The best order of 7 unequal ions in a quartic well

7 classical particles move on the x axis: 4 of kind A (charge q = 1, trap energy 0.25x⁴), 1 of kind B (charge q = 2, trap energy 0.5x⁴) and 2 of kind C (charge q = 4, trap energy x⁴). A pair at distance r adds qq′/r. Find the order in the ground state, and enclose its energy E₀.

Bounds, including the cost of other orders, are rounded outwards (lower ones down, upper ones up), and the closest rival's energy down and its slack up. Percentages come from the printed bounds.

In a fixed order each pair energy is convex in x′ − x, so it lies above its tangent at trial positions, a constant force qq′/r². The particles then decouple. With G the net force on one from the others, minimizing qx⁴/4 − Gx gives E ≥ E_trial − Σ [qx⁴/4 − Gx + ¾(G⁴/q)^(1/3)] for that whole order. Take ACABACA at −2.05, −1.3, −0.57, 0, 0.57, 1.3, 2.05. For each later particle, a row gives the distance, the pair energy and the force on that particle.
A₁ | 0.75, 5.3333, 7.111 | 1.48, 0.6757, 0.457 | 2.05, 0.9756, 0.476 | 2.62, 0.3817, 0.146 | 3.35, 1.194, 0.356 | 4.1, 0.2439, 0.059
C₂ | 0.73, 5.4795, 7.506 | 1.3, 6.1538, 4.734 | 1.87, 2.139, 1.144 | 2.6, 6.1538, 2.367 | 3.35, 1.194, 0.356
A₃ | 0.57, 3.5088, 6.156 | 1.14, 0.8772, 0.769 | 1.87, 2.139, 1.144 | 2.62, 0.3817, 0.146
B₄ | 0.57, 3.5088, 6.156 | 1.3, 6.1538, 4.734 | 2.05, 0.9756, 0.476
A₅ | 0.73, 5.4795, 7.506 | 1.48, 0.6757, 0.457
C₆ | 0.75, 5.3333, 7.111
particle | G | qx³ | slack
A₁ | −8.605 | −8.615 | 4.07×10⁻⁶
C₂ | −8.996 | −8.788 | 0.00106
A₃ | −0.252 | −0.185 | 0.00213
B₄ | 0 | 0 | 0
A₅ | 0.252 | 0.185 | 0.00213
C₆ | 8.996 | 8.788 | 0.00106
A₇ | 8.605 | 8.615 | 4.07×10⁻⁶
The rows' pair energies sum to 8.8042 + 21.1201 + 6.9067 + 10.6382 + 6.1552 + 5.3333, and the trap adds 14.5955. The minimum for ACABACA is therefore in [73.5468, 73.5533].

trial for ACABACA | lower | upper | gap/E₀
equal spacing 0.7 from −2.1, matched to the equilibrium | 62 | 75 | 18%
equilibrium rounded to 0.1 | 70.2 | 73.7 | 4.8%
equilibrium rounded to 0.01 | 73.5468 | 73.5533 | 0.0088%
equilibrium rounded to 0.001 | 73.552200 | 73.552217 | 2.3×10⁻⁵%

The closest rival, ACAABCA, taken at −2.052, −1.304, −0.583, −0.142, 0.424, 1.305, 2.054, has the unbalanced forces 0.01317, −0.02301, −0.02394, 0.02048, 0.00842, 0.0253, −0.01757, so it can't go below its energy less its slack, 73.6103 − 0.0064 = 73.6039. Certifying all 54 orders (up to reflection) at their equilibria, in interval arithmetic, took 0.2 s. The table has the lowest 14 and the highest two.
rank | order | spacings | E, at least
1 | ACABACA | 0.75, 0.73, 0.57, 0.57, 0.73, 0.75 | 73.552211
2 | ACAABCA | 0.75, 0.72, 0.44, 0.57, 0.88, 0.75 | 73.6103
3 | AACABCA | 0.44, 0.70, 0.76, 0.59, 0.90, 0.75 | 73.841
4 | ACAAACB | 0.75, 0.72, 0.44, 0.44, 0.74, 0.86 | 73.872
5 | AACBACA | 0.44, 0.70, 0.92, 0.59, 0.74, 0.75 | 73.875
6 | ACAABAC | 0.74, 0.71, 0.43, 0.55, 0.55, 0.71 | 73.955
7 | ACABAAC | 0.74, 0.72, 0.56, 0.55, 0.42, 0.70 | 73.988
8 | ABCAACA | 0.56, 0.85, 0.77, 0.46, 0.74, 0.75 | 73.989
9 | ACAAABC | 0.74, 0.71, 0.43, 0.42, 0.54, 0.85 | 74.000
10 | ACBAAAC | 0.74, 0.87, 0.55, 0.42, 0.42, 0.69 | 74.076
11 | AACAACB | 0.44, 0.70, 0.75, 0.46, 0.75, 0.86 | 74.084
12 | AACABAC | 0.44, 0.69, 0.75, 0.58, 0.56, 0.71 | 74.144
13 | AACAABC | 0.44, 0.69, 0.73, 0.44, 0.56, 0.86 | 74.157
14 | ACAACAB | 0.75, 0.73, 0.46, 0.76, 0.71, 0.54 | 74.158
53 | AAAACCB | 0.42, 0.39, 0.41, 0.72, 1.17, 0.87 | 75.29
54 | AAAABCC | 0.42, 0.39, 0.39, 0.53, 0.92, 1.10 | 75.32
The first equilibrium's energy is at most 73.552212. So 73.552211 ≤ E₀ ≤ 73.552212, and the ground state is ACABACA. Any inequivalent order costs at least 0.058 more, about 0.079% of E₀.